Sharing the kinetic energy among the terms of the potential −1/r + √r

In the continuum in three dimensions, H = −∇² + V(r) (ħ = 1, mass ½), with V(r) = −1/r + √r. Bound the lowest level E for ℓ = 1, ℓ = 3 and ℓ = 5 by splitting H into two one-term problems. Errors, in brackets, are relative to the kinetic energy.

Bounds are rounded outwards (lower ones down, upper ones up), and the scaled levels ε are rounded down. Errors come from the printed numbers.

Give each term a share x of T = −∇². The lowest level of a sum is at least the sum of the lowest levels, which by scaling are ε/x for −1/r and x^(1/5) ε for √r. Each ε is the level for coefficients of unit size. It depends on λ, where the centrifugal term is (λ² − ¼)/r². For −1/r, ε = −1/(1 + 2λ)². Validated node counts bound ε from below in the other cases. The best shares make ⟨T⟩ equal in the pieces' own ground states. Next, λ²/r² can have its own shares y, so that a piece's kinetic part is proportional to x(−d²/dr² − 1/(4r²)) + yλ²/r², and its own λ is λ√(y/x). The best y make the pieces agree on ⟨1/r²⟩ too. Moments are uncertified, as is a piece's slack, which is its energy in the true state minus its lowest level. Errors are measured from the middle of the true level's interval.

For ℓ = 1, λ = 1.5, and the true level has 1.9413150 < E < 1.9413151, ⟨T⟩ ≈ 0.622 and ⟨1/r²⟩ ≈ 0.187. With ε = −0.0625 and 2.30049, equal shares give −0.1250 + 2.0027, or E ≥ 1.877 (10%), and ⟨T⟩ ≈ 0.250 and 0.801. Shares 0.317 and 0.683 give −0.19716 + 2.13159, or E ≥ 1.9344 (1.1%), with ⟨T⟩ ≈ 0.622 and 0.624, and ⟨1/r²⟩ ≈ 0.207 and 0.181. With both kinds of share:
term | x | y | own λ | ε | level | ⟨1/r²⟩ | share of slack
−1/r | 0.19 | 0.372 | 2.0989 | −0.0370144 | −0.194813 | 0.188 | 80%
√r | 0.81 | 0.628 | 1.3208 | 2.2272 | 2.135287 | 0.188 | 20%
This sums to E ≥ 1.94047 (0.14%), so y removes 88% of the error. The radial function r exp(−½(r/b)²) has ⟨H⟩ ≈ 2.5/b² − 0.752253/b + 1.20989√b. At b = 2.01 that is 0.6188 − 0.3743 + 1.7153, so E ≤ 1.960 (3.0%). The radial function r exp(−½(r/b)^1.4) has ⟨H⟩ ≈ 0.9803028/b² − 0.48910458/b + 1.525251√b. At b = 1.26 that is 0.6174747 − 0.3881782 + 1.7120900, so E ≤ 1.941387 (0.012%).

For ℓ = 3, λ = 3.5, and the true level has 2.7580895 < E < 2.7580896, ⟨T⟩ ≈ 0.674 and ⟨1/r²⟩ ≈ 0.0452. With ε = −0.015625 and 2.95445, equal shares give −0.0313 + 2.5720, or E ≥ 2.540 (32%), and ⟨T⟩ ≈ 0.0625 and 1.03. Shares 0.152 and 0.848 give −0.10280 + 2.85862, or E ≥ 2.7558 (0.34%), with ⟨T⟩ ≈ 0.676 and 0.674, and ⟨1/r²⟩ ≈ 0.0483 and 0.0448. With both kinds of share:
term | x | y | own λ | ε | level | ⟨1/r²⟩
−1/r | 0.073 | 0.168 | 5.3096 | −0.00740711 | −0.1014673 | 0.0451
√r | 0.927 | 0.832 | 3.3158 | 2.90314 | 2.8594593 | 0.0452
This sums to E ≥ 2.757992 (0.014%), so y removes 96% of the error. The radial function r³ exp(−½(r/b)^1.5) has ⟨H⟩ ≈ 1.8236012/b² − 0.334408/b + 1.78350915√b. At b = 1.65 that is 0.6698260 − 0.2026715 + 2.2909590, so E ≤ 2.758114 (0.0036%).

For ℓ = 5, λ = 5.5, and the true level has 3.3024579 < E < 3.3024580, ⟨T⟩ ≈ 0.746 and ⟨1/r²⟩ ≈ 0.0216. With ε = −1/144 and 3.44244, equal shares give −0.0139 + 2.9968, or E ≥ 2.982 (43%), and ⟨T⟩ ≈ 0.0278 and 1.20. Shares 0.0964 and 0.9036 give −0.07204 + 3.37335, or E ≥ 3.3013 (0.16%), with ⟨T⟩ ≈ 0.747 and 0.747, and ⟨1/r²⟩ ≈ 0.0226 and 0.0216. With both kinds of share:
term | x | y | own λ | ε | level | ⟨1/r²⟩
−1/r | 0.043 | 0.103 | 8.5123 | −0.003078 | −0.0715814 | 0.0217
√r | 0.957 | 0.897 | 5.3248 | 3.4038 | 3.3740104 | 0.0216
This sums to E ≥ 3.302429 (0.0039%), so y removes 97% of the error. The radial function r⁵ exp(−½(r/b)^1.5) has ⟨H⟩ ≈ 2.3432991/b² − 0.25347/b + 2.0277603√b. At b = 1.77 that is 0.7479649 − 0.1432034 + 2.6977596, so E ≤ 3.302522 (0.0086%).